Ground state of a quantum graph with one independent loop and eight Dirichlet ends

The wires are AB, BC, BE, CD, CF, CI, DG, FI, GH, DO, EO, EO, FO, GO, HO, HO, IO of length 1. On each, the Hamiltonian is −d²/dx². At an end marked O, ψ = 0. At the vertices A to I, ψ is continuous and its outgoing slopes add up to zero. Bound the lowest level λ₁.

Bounds are rounded outwards (lower ones down, upper ones up), and the tabulated energies are rounded up. Gaps come from the printed bounds.

The total length is 17, and cutting AB would isolate a part from O, so rearrangement onto an interval with one free end gives λ₁ ≥ π²/1156 ≥ 0.00853.

The torsion function w solves −w″ = 1. Its vertex values, named after the vertices, obey Σ(own − neighbour's)/ℓ = Σℓ/2, summed over a vertex's wires, of lengths ℓ:

2A − 2B = 1
−2A + 6B − 2C − 2E = 3
−B + 4C − D − F − I = 2
−2C + 6D − 2G = 3
−2B + 6E = 3
−2C + 6F − 2I = 3
−2D + 6G − 2H = 3
−2G + 6H = 3
−2C − 2F + 6I = 3

So (A, B, C, D, E, F, G, H, I) = (1586, 1374, 1230, 832, 670, 933, 630, 422, 933)/424.

wire | ℓ | w, with x from the first end | maximum | ∫w | ∫w²
AB | 1 | 793/212 − x²/2 | 3.741 at A | 3.574 | 12.79
BC | 1 | 687/212 + 17x/106 − x²/2 | 3.253 at x = 17/106 | 3.154 | 9.96
BE | 1 | 687/212 − 123x/106 − x²/2 | 3.241 at B | 2.494 | 6.45
CD | 1 | 615/212 − 93x/212 − x²/2 | 2.901 at C | 2.515 | 6.40
CF | 1 | 615/212 − 85x/424 − x²/2 | 2.901 at C | 2.634 | 6.98
CI | 1 | 615/212 − 85x/424 − x²/2 | 2.901 at C | 2.634 | 6.98
DG | 1 | 104/53 + 5x/212 − x²/2 | 1.963 at x = 5/212 | 1.807 | 3.29
FI | 1 | 933/424 + x/2 − x²/2 | 2.325 at x = 1/2 | 2.284 | 5.22
GH | 1 | 315/212 + x/106 − x²/2 | 1.486 at x = 1/106 | 1.324 | 1.77
DO | 1 | 104/53 − 155x/106 − x²/2 | 1.962 at D | 1.064 | 1.46
EO | 1 | 335/212 − 229x/212 − x²/2 | 1.580 at E | 0.873 | 0.97
EO | 1 | 335/212 − 229x/212 − x²/2 | 1.580 at E | 0.873 | 0.97
FO | 1 | 933/424 − 721x/424 − x²/2 | 2.200 at F | 1.184 | 1.81
GO | 1 | 315/212 − 209x/212 − x²/2 | 1.486 at G | 0.826 | 0.87
HO | 1 | 211/212 − 105x/212 − x²/2 | 0.9953 at H | 0.581 | 0.42
HO | 1 | 211/212 − 105x/212 − x²/2 | 0.9953 at H | 0.581 | 0.42
IO | 1 | 933/424 − 721x/424 − x²/2 | 2.200 at I | 1.184 | 1.81

For a positive function, the least value of −w″/w is a lower bound (Barta), so λ₁ ≥ 1/max w ≥ 0.2673. As a trial state, w gives λ₁ ≤ ∫w/∫w² ≈ 29.59/68.57, at most 0.4316.

Grounding one more vertex (ψ = 0 there) gives a lowest level of at most λ₂. The new torsion function peaks at 2.282 for A, 1.751 for B, 2 for C, 13/4 for D, 2.764 for E, 145/47 for F, 3.597 for G, 100/27 for H and 145/47 for I. With B grounded it has A = 1/2, C = 183/110, D = 82/55, E = 1/2, F = 87/55, G = 72/55, H = 103/110, I = 87/55 and peaks on CF and on CI, so Barta gives λ₂ ≥ 0.571.

With more digits, the energy of w is 29.5865/68.5654 ≈ 0.43151, and its variance is 17/68.5654 − 0.43151² ≈ 0.06174. Temple's bound is 0.43151 − 0.06174/(0.571 − 0.43151), which leaves nothing. Each further step solves −v″ = w and replaces w by v. The table gives its energy and variance, and Temple's bound both with λ₂ ≥ 0.571 and with λ₂ ≥ 0.92, which an exact count of levels proves.

step | upper | variance | lower, with 0.571 | with 0.92 | smaller gap/upper | time so far
1 | 0.4316 | 0.06174 | no bound | 0.3051 | 29% | <1 ms
2 | 0.40283 | 0.00265 | 0.3870 | 0.3977 | 1.3% | 3 ms
3 | 0.399647 | 0.000348 | 0.39761 | 0.39897 | 0.17% | 5 ms
4 | 0.399166 | 5.521×10⁻⁵ | 0.39884 | 0.39905 | 0.029% | 8 ms